Quantum Max Cut on a graph with 6 vertices and 7 edges, with weights

On 6 qubits, hᵢⱼ = (1 − SWAPᵢⱼ)/2 projects on a singlet. Bound the top eigenvalue λ of Σ w hᵢⱼ over the 7 edges:
w = 3 on 3–6
w = 2 on 3–4, 4–5, 5–6
w = 1 on 1–2, 2–3, 4–6

Bounds are rounded outwards (lower ones down, upper ones up). Percentages come from the printed bounds, and the share of λ that the matching achieves is rounded down.

Any state's score bounds λ from below. A maximum cut, {1,3,5} | {2,4,6}, misses 4–6, and scores 11/2 as a product state. Singlets on the matching 1–2, 3–6, 4–5 leave 1/4 on the other edges, and score 6 + 6/4 = 7.5.

From above, a star of d edges has Σh ≤ (d+1)/2, so the positive parts of 2⟨h⟩ − 1 form a fractional matching. Its dual, yᵢ + yⱼ ≥ w with y = 3 on {6}, 2 on {4} and 1 on {2} (0 elsewhere), gives λ ≤ (12 + 6)/2 = 9.

Squares of Hermitian operators are nonnegative, and expand by h² = h and {hᵢⱼ, hᵢₖ} = (hᵢⱼ + hᵢₖ − hⱼₖ)/2.
  (8 − 7h₁₂ − 2h₂₃)² = 64 − 56h₁₂ − 21h₂₃ − 7h₁₃, weight 5
  (8 − h₂₃ − 4h₃₄ − 6h₃₆)² = 64 − 10h₂₃ − 34h₃₄ − 45h₃₆ − 2h₂₄ − 3h₂₆ − 12h₄₆, weight 18
  (1 − h₃₄ − 6h₄₆)² = 1 + 2h₃₄ + 27h₄₆ − 3h₃₆, weight 18
  (3 − 2(h₄₅ + h₄₆ + h₅₆))² = 9 − 6(h₄₅ + h₄₆ + h₅₆), weight 96
The weighted sum is ≥ 0, with constant 5×64 + 18×64 + 18×1 + 96×9 = 2354. Dropping non-edges, each coefficient of −h should reach 288w:
  1–2: 5×56 = 280, short by 8
  2–3: 5×21 + 18×10 = 285, short by 3
  3–4: 18×34 − 18×2 = 576
  3–6: 18×45 + 18×3 = 864
  4–5: 96×6 = 576
  4–6: 18×12 − 18×27 + 96×6 = 306
  5–6: 96×6 = 576
Since h ≤ 1, λ ≤ (2354 + 11)/288 < 8.2119.

Diagonalization certifies 8.10359 ≤ λ ≤ 8.10360. Measured from the lower end, the stars are 11% off and these squares 1.3%. At level k of a hierarchy, a semidefinite program finds the best sum of squares of degree-k polynomials in Paulis or swaps:
  Pauli level 1 (15 moments): λ ≤ 10.5001, 30% off
  swap level 1 (60 moments): λ ≤ 8.10363, <0.001% off
  Pauli level 2 (60 moments): λ ≤ 8.10360, <0.001% off
  swap level 2 (75 moments, 0.2 s): λ ≤ 8.10360, <0.001% off

Total spin 3 scores 0. For each lower total spin S, the top eigenvalue, and its bound from swap level 1 with ⟨hS²⟩ = S(S+1)⟨h⟩ imposed:
  S = 2, irrep [5,1], dimension 6 − 1 = 5: 4.885; bound 4.886
  S = 1, irrep [4,2], dimension 15 − 6 = 9: 7.140; bound 7.167
  S = 0, irrep [3,3], dimension 20 − 15 = 5: 8.104; bound 8.104
Only S = 0 has a bound reaching λ.

By the printed squares alone, the matching achieves 7.5/8.2119 ≥ 91.3% of λ.